A ±J spin glass on the NbO net, repeating every 24 sites

The infinite NbO net consists of the integer points (x, y, z) with one or two odd coordinates, with metric R² = x² + y² + z². Spins σ = ±1 have H = −Σ J σσ′, with bonds on the pairs at R² = 1. The couplings have periods (2,2,2), (2,−2,2) and (−2,2,2). A cell's sites are a (1,0,0), b (0,1,0), c (2,−1,1), d (0,0,1), e (1,0,1), f (0,1,1), g (2,1,1), h (−1,2,1), i (1,2,1), j (1,−1,2), k (1,0,2), l (3,0,2), m (−1,1,2), n (0,1,2), o (1,1,2), p (2,1,2), q (1,2,2), r (0,3,2), s (0,0,3), t (2,0,3), u (2,1,3), v (0,2,3), w (1,2,3), x (1,1,4). Two letters name a bond, which may cross into the next cell. Unless listed, J = 1.

Sample 1: J = −1 on ae, ah, ax, bf, bx, cs, ev, hk, is, jk, ko, lm, lx, op, pu, rx, vw.
Sample 2: J = −1 on ah, am, bj, hk, it, jk, lw, lx, oq, qw.
Sample 3: J = −1 on ax, bf, cs, cv, hk, il, jk, lx, mp, oq, qw, ru.
Sample 4: J = −1 on ax, bj, bx, de, ev, gr, gv, hk, ht, il, iq, jr, lm, lx, no, op, oq.

Bound each sample's ground-state energy per cell, E₀, over all configurations of the infinite lattice.

Per cell, E = −S + 2W, where S is the sum of the strengths |J|, and W is that sum over the broken (positive) terms. A loop with a negative product of J is frustrated: it must break a bond. If such loops are weighted so that those through each term add to at most its strength, their total weight is at most W. Those tried here repeat no letter, and loops must close in the infinite lattice.

Sample 1 has S = 48. Its shortest candidates have 6 terms (ahsgpm, ahtfnm, ahturx, bcvwlx, bfdwqj, bfthkj, bftilx, cnmlis, cnokhs, cnoqwv, dekjru, dekonf, dfnmlw, ekopgv, grjqwv, grxlis), and the best weights give W ≥ 6. Breaking bf, gs, ko, mn, ru, vw in every cell would pay for these, but gives ampoqjbx no break. Allowing up to 8 terms (84 candidates) gives 7.
The certificate puts weight 1 on dfnmlw; 1/2 on ahsgpm, ahturx, bftilx, bfthkj, cnoqwv, cnokhs, dekjru, ekopgv, grxlis, grjqwv, ampoqjbx, csitudev. So E₀ ≥ −48 + 2·7 = −34.
Setting σ = −1 only on a, g, k, m, p, s, v, x breaks ax, bf, cv, ek, gr, hs, mn, so W = 7 and E₀ = −34. The shortest loops proved 86% of W. A ground state can break terms with spare strength only at zero density, and here these are ae, bc, iq, pu.

Sample 2 has S = 48. Its shortest candidates have 6 terms (aedupm, aevcnm, ahscbx, ahturx, bcsiqj, bfthkj, cnokhs, dekjru, dfnmlw, gpmlwv, gpoqis, grjqwv, grxlis, hkoput, ilmput, iqjrut), and the best weights give W ≥ 6.
The certificate puts weight 1 on ahscbx, aevcnm, bfthkj, grjqwv, gpoqis, ilmput. So E₀ ≥ −48 + 2·6 = −36.
Setting σ = +1 only on i, j, l, m, q breaks ah, hk, is, jr, mn, mp, so W = 6 and E₀ = −36. Strength is spare on de, df, du, dw, ek, fn, ko, lw, lx, no, ru, rx.

Sample 3 has S = 48. Its shortest candidates have 6 terms (aedupm, aevcnm, aevgrx, ahsgpm, bcsiqj, bfthkj, bftilx, cnoqwv, fnoqit, gpmlwv, gpoqis, grjqwv, hkoput, iqjrut), and the best weights give W ≥ 6.
The certificate puts weight 1 on ahsgpm, aevgrx, bftilx, bcsiqj, cnoqwv, hkoput. So E₀ ≥ −48 + 2·6 = −36.
Setting σ = +1 only on b, c, i, j, q, r, x breaks cn, gr, hk, is, it, mp, so W = 6 and E₀ = −36. Strength is spare on de, df, du, dw, ek, fn, jk, jr, lm, lw, mn, ru.

Sample 4 has S = 48. Its shortest candidates have 6 terms (aedfbx, aedupm, aevcnm, ahtfnm, bfdwqj, bfthkj, bftilx, dfnmlw, durxlw, ekopgv, fnoqit, gpoqis, grjkhs, grjqwv, grxlis, hkoput), and the best weights give W ≥ 5.
The certificate puts weight 1 on aevcnm, durxlw, fnoqit, grjqwv, hkoput. So E₀ ≥ −48 + 2·5 = −38.
Setting σ = +1 only on e, g, i, j, k, o, p, r, t, u, x, and reversing all spins with each step of (2,2,2), breaks ae, dw, ft, gr, op, so W = 5 and E₀ = −38. Strength is spare on ah, ax, bc, bf, bj, bx, cs, de, df, ek, gp, gs, hs, il, is, jk, lm, mp.

All this took 1 s.